A colour centre with 4 nuclei, in a field

An electron spin 1/2 has H = 60 Sᶻ + Σ A S·I (model values, MHz) with 2 × ¹³C (I = 1/2, A = 6), 1 × ¹³C (I = 1/2, A = 1) and 1 × ¹⁴N (I = 1, A = −24). Bound the lowest energy E at M = Sᶻ + Σ Iᶻ = 0 and 1.

Bounds are rounded outwards (lower ones down, upper ones up), and the pieces' minima and the coefficients in Hψ/ψ are rounded down. Gains and percentages come from the printed bounds.

A star of bonds has no sign problem, so by Perron–Frobenius each group's total spin K is maximal in the lowest state, K = (1, 1/2, 1). Give each a piece A S·K + βSᶻ − μm, with m = Sᶻ + Kᶻ. These sum to H − μM if Σβ = 60 + 2μ, and then E ≥ μM + the sum of their minima. Their lower Breit–Rabi levels are −A/4 − μm − ½√(A²(K+½)² + 2Aβm + β²), or AK/2 ± β/2 − μm in the stretched states m = ±(K+½). With μ = 0, β = (53, 7, 0) gives E ≥ −29.820 − 3.786 − 12.000 = −45.606 at every M.

Barta's bound is E ≥ min Hψ/ψ for any ψ > 0, with the off-diagonal elements made negative. View a group as 2K qubits with n up, and take ψ = Π zⁿ. To the diagonal energy, flip-flops add −Σ|A|z(2K − n)/2 with the electron up, and −Σ|A|n/(2z) with it down.

M = 0. The basis state Sᶻ = −1/2, Kᶻ = (1, 1/2, −1) gives E ≤ −(60 + 6×1 + 1×1/2 + 24×1)/2 = −45.25. With μ = −0.5 the minima are:
  A = 6, β = 53.69, at m = 1/2: −1.5 + 0.25 − ½√(9² + 322.14 + 53.69²) ≥ −29.911
  A = 1, β = 6.77, at m = 0: −0.25 − ½√(1² + 6.77²) ≥ −3.672
  A = −24, β = −1.46, at m = −3/2 (stretched): −12 + 0.73 − 0.75 ≥ −12.020
So E ≥ −29.911 − 3.672 − 12.020 = −45.603. With z = (9.3, 9.3, 1), Hψ/ψ is at least:
  electron up, Σn = 2: −45.7 + 30.9n₁ + 5.15n₂, least at (0, 0, 2): −45.7
  electron down, Σn = 3: −38.75 − 3.323n₁ − 0.554n₂, least at (2, 1, 0): −45.95
So E ≥ −45.95 by Barta. Diagonalizing 10 states certifies [−45.51640, −45.51639], with ⟨Kᶻ⟩ ≈ (0.99, 0.50, −0.99).

M = 1. The basis state Sᶻ = −1/2, Kᶻ = (1, 1/2, 0) gives E ≤ −(60 + 6×1 + 1×1/2)/2 = −33.25. With μ = 10 the minima are:
  A = 6, β = 14.1, at m = 1/2: −1.5 − 5 − ½√(9² + 84.6 + 14.1²) ≥ −16.045
  A = 1, β = 9.5, at m = 0: −0.25 − ½√(1² + 9.5²) ≥ −5.027
  A = −24, β = 56.4, at m = −1/2: 6 + 5 − ½√(36² + 1353.6 + 56.4²) ≥ −27.180
So E ≥ −16.045 − 5.027 − 27.180 + 10 = −38.252. With z = (8.78, 57.7, 3.44), Hψ/ψ is at least:
  electron up, Σn = 3: −125.34 + 29.34n₁ + 29.35n₂ + 29.28n₃, least at (1, 0, 2): −37.44
  electron down, Σn = 4: −38.75 − 3.342n₁ − 0.509n₂ + 8.511n₃, least at (2, 1, 1): −37.432
So E ≥ −37.44 by Barta. Diagonalizing 8 states certifies [−37.0998, −37.0997], with ⟨Kᶻ⟩ ≈ (0.99, 0.50, −0.03).

Each bound's distance from the upper end of E's enclosure, relative to that end's gain below the basis state. The last two bounds optimize a log ψ that is quadratic in the n's:
M | gain | pieces | Barta | quadratic, lower | quadratic, upper
0 | 0.26639 | 33% | 163% | −45.51640 (<0.01%) | −45.51639 (<0.01%)
1 | 3.8497 | 30% | 8.8% | −37.0998 (<0.01%) | −37.0997 (<0.01%)